BeB⁸⁺ at a bond length of 0.6, 3dπ state: a lower bound for an excited state, by cutting at its nodes

An electron moves around two fixed nuclei on the z axis: A, of charge 5, at z = −0.3, and B, of charge 4, at z = 0.3. The boron nucleus is A, not B. The electron's distances are a from A and b from B. In atomic units, without the constant Coulomb energy between A and B,
  H = −∇²/2 + V, with V = −5/a − 4/b.
Use the prolate spheroidal coordinates λ = 5(a + b)/3 and μ = 5(a − b)/3, and let p = λ² − μ², so that λ ≥ 1, −1 ≤ μ ≤ 1 and V = 10μ/(3p) − 30λ/p. The eigenfunctions with angular momentum 1 about the axis can be taken to be (x + iy) times a function of λ times a function of μ. E is the energy of the one with no nodes in λ and one node in μ, named here by its united-atom limit. Numerically, E ≈ −4.63210 (computed). The task is to prove E ≥ −4.635 without a basis set.

With the factor x + iy taken out, 0.18p(H + 4.635) acts as the sum of
  L = −(λ² − 1)∂²/∂λ² − 4λ∂/∂λ + 0.8343λ² − 5.4λ and
  M = −(1 − μ²)∂²/∂μ² + 4μ∂/∂μ + 0.6μ − 0.8343μ².
Let F be L's eigenvalue with no nodes, and G be M's with one node. If −4.635 is replaced by a higher energy, F + G falls, because p > 0, and it vanishes at E. So the claim is that F + G ≥ 0. Numerically F ≈ −3.64082 and G ≈ 3.64562, so the two lower bounds can afford to lose 0.00480 between them.

To bound an eigenvalue with n nodes, cut the range at any n points. Vanishing there is n conditions, so by the min–max principle the eigenvalue is at least the lowest of the pieces' own lowest eigenvalues, for functions that vanish at the cuts. Nothing is lost if the cuts are at the true nodes. By Barta's inequality, a piece's lowest eigenvalue is at least the infimum of w = Lφ/φ, or Mφ/φ, for any smooth φ that is positive inside it. Take φ to be exp(−S) times a factor that vanishes at the cuts, with separate coefficients in S on each piece. Each round works on one variable, and first tries moving its cuts, if any are free to move. If there are none, or that wins back too little of the loss, it adds a term instead. The terms to try are drawn at random from a short list, with some constants sized from the computed mean of λ. They are judged by the total over the pieces, since moving the cuts can share out a gain. Optimized values are only computed. The losses come from the printed numbers, as does the final percentage, which is rounded up.

λ needs no cut.
On λ ≥ 1, with φ = exp(−αλ),
  w = −α²(λ² − 1) + (4α − 5.4)λ + 0.8343λ².
The best choice is α ≈ 0.647, for which inf w ≈ −4.34.

First cut μ at the node of the united atom's spherical harmonic, μ = 0.
On −1 ≤ μ ≤ 0, with φ = −μ exp(−αμ),
  w = 2α(1 − μ²)/μ + 4 − α²(1 − μ²) + (0.6 − 4α)μ − 0.8343μ².
The best choice is α ≈ 0.000, for which inf w ≈ 2.57.
On 0 ≤ μ ≤ 1, with φ = μ exp(−αμ),
  w = 2α(1 − μ²)/μ + 4 − α²(1 − μ²) + (0.6 − 4α)μ − 0.8343μ².
The best choice is α ≈ 0.000, for which inf w ≈ 3.77.

Round 1. The bounds lose 0.70 on F and 1.1 on G, so work on G. The lowest piece is −1 ≤ μ ≤ 0. A piece's level rises as it shrinks, so adjust the cut numerically, towards equal bounds. Rounded, the new cut is at μ = −0.05, and inf w on the pieces is 3.18 and 3.17.

Round 2. The bounds lose 0.70 on F and 0.48 on G, so work on F. The best S is about 0.65λ, for which w is −2.34, −3.74, −4.00, 10.49 and 103.74 at λ = 1.2, 2.2, 4.3, 9.4 and 19.6. Try another term in S:
  term | inf w
  λ² | not tried, as it would send w to −∞ for large λ
  λ³ | not tried, as it would send w to −∞ for large λ
  ln(λ) | −3.752
  ln(1 + λ) | −3.740
  ln(5 + λ) | −4.023
Keep ln(1 + λ), so that S = αλ + β ln(1 + λ).

Round 3. The bounds lose 0.099 on F and 0.48 on G, so work on G. An attempt to move the cut gains little. The piece whose bound is furthest below its own computed level is −0.05 ≤ μ ≤ 1, where the best S is about 0.1003μ, for which w is 4.00, 3.97, 3.79, 3.59 and 3.33 at μ = 0, 0.2, 0.5, 0.7 and 0.9. Try another term in S:
  term | inf w on each piece
  μ⁴ | 3.5297, 3.5503
  μ² | 3.6207, 3.6646
  1/(2 − μ) | 3.6059, 3.6110
  ln(2 − μ) | 3.6128, 3.6318
  1/(2 + μ) | 3.5727, 3.6390
Keep μ², which has the highest total, so that S = αμ + βμ².

Round 4. The bounds lose 0.099 on F and 0.025 on G, so work on F. The best S is about 0.9134λ − 1.12 ln(1 + λ), for which w is −3.308, −3.683, −3.642, −2.553 and 0.277 at λ = 1.2, 2.2, 4.3, 9.4 and 19.6. Try another term in S:
  term | inf w
  1/(5 + λ) | −3.7395
  1/λ | −3.6790
  ln(λ) | −3.6577
Keep ln(λ), so that S = αλ + β ln(1 + λ) + γ ln(λ).

Round 5. The bounds lose 0.017 on F and 0.025 on G, so work on G. The lowest piece is −1 ≤ μ ≤ −0.05. A piece's level rises as it shrinks, so adjust the cut numerically, towards equal bounds. Rounded, the new cut is at μ = −0.05301, and inf w on the pieces is 3.64479 and 3.64480.

Round 6. The bounds lose 0.017 on F and 0.00083 on G, so work on F. The best S is about 0.9134λ − 0.6288 ln(1 + λ) − 0.372 ln(λ), for which w is −3.628, −3.643, −3.642, −3.377 and −2.626 at λ = 1.2, 2.2, 4.3, 9.4 and 19.6. Try another term in S:
  term | inf w
  λ² | not tried, as it would send w to −∞ for large λ
  1/(1 + λ) | −3.64127
  1/λ | −3.64136
Keep 1/(1 + λ), so that S = αλ + β ln(1 + λ) + γ ln(λ) + δ/(1 + λ).

The bounds are now about −3.64127 and 3.64479, whose sum is safely positive. So it is enough to prove F ≥ −3.643 and G ≥ 3.643. On each piece, try subsets of the terms, and keep the fewest that leave room for rounding. Round their coefficients one at a time, optimizing the rest again. With these rounded coefficients, each piece's inequality is one for a polynomial on an interval, and is proved by Bernstein subdivision:
  λ ≥ 1: φ = exp(−S) with S = 0.9125λ − 0.77 ln(1 + λ) − 0.17 ln(λ) + 0.5/(1 + λ) gives w ≥ −3.643
  −1 ≤ μ ≤ −0.05301: φ = (−0.05301 − μ) exp(−S) with S = 0.1μ − 0.058μ² gives w ≥ 3.643
  −0.05301 ≤ μ ≤ 1: φ = (0.05301 + μ) exp(−S) with S = 0.1004μ − 0.0603μ² gives w ≥ 3.643
Hence F + G ≥ 0, and E ≥ −4.635, which is within 0.063% of the computed E.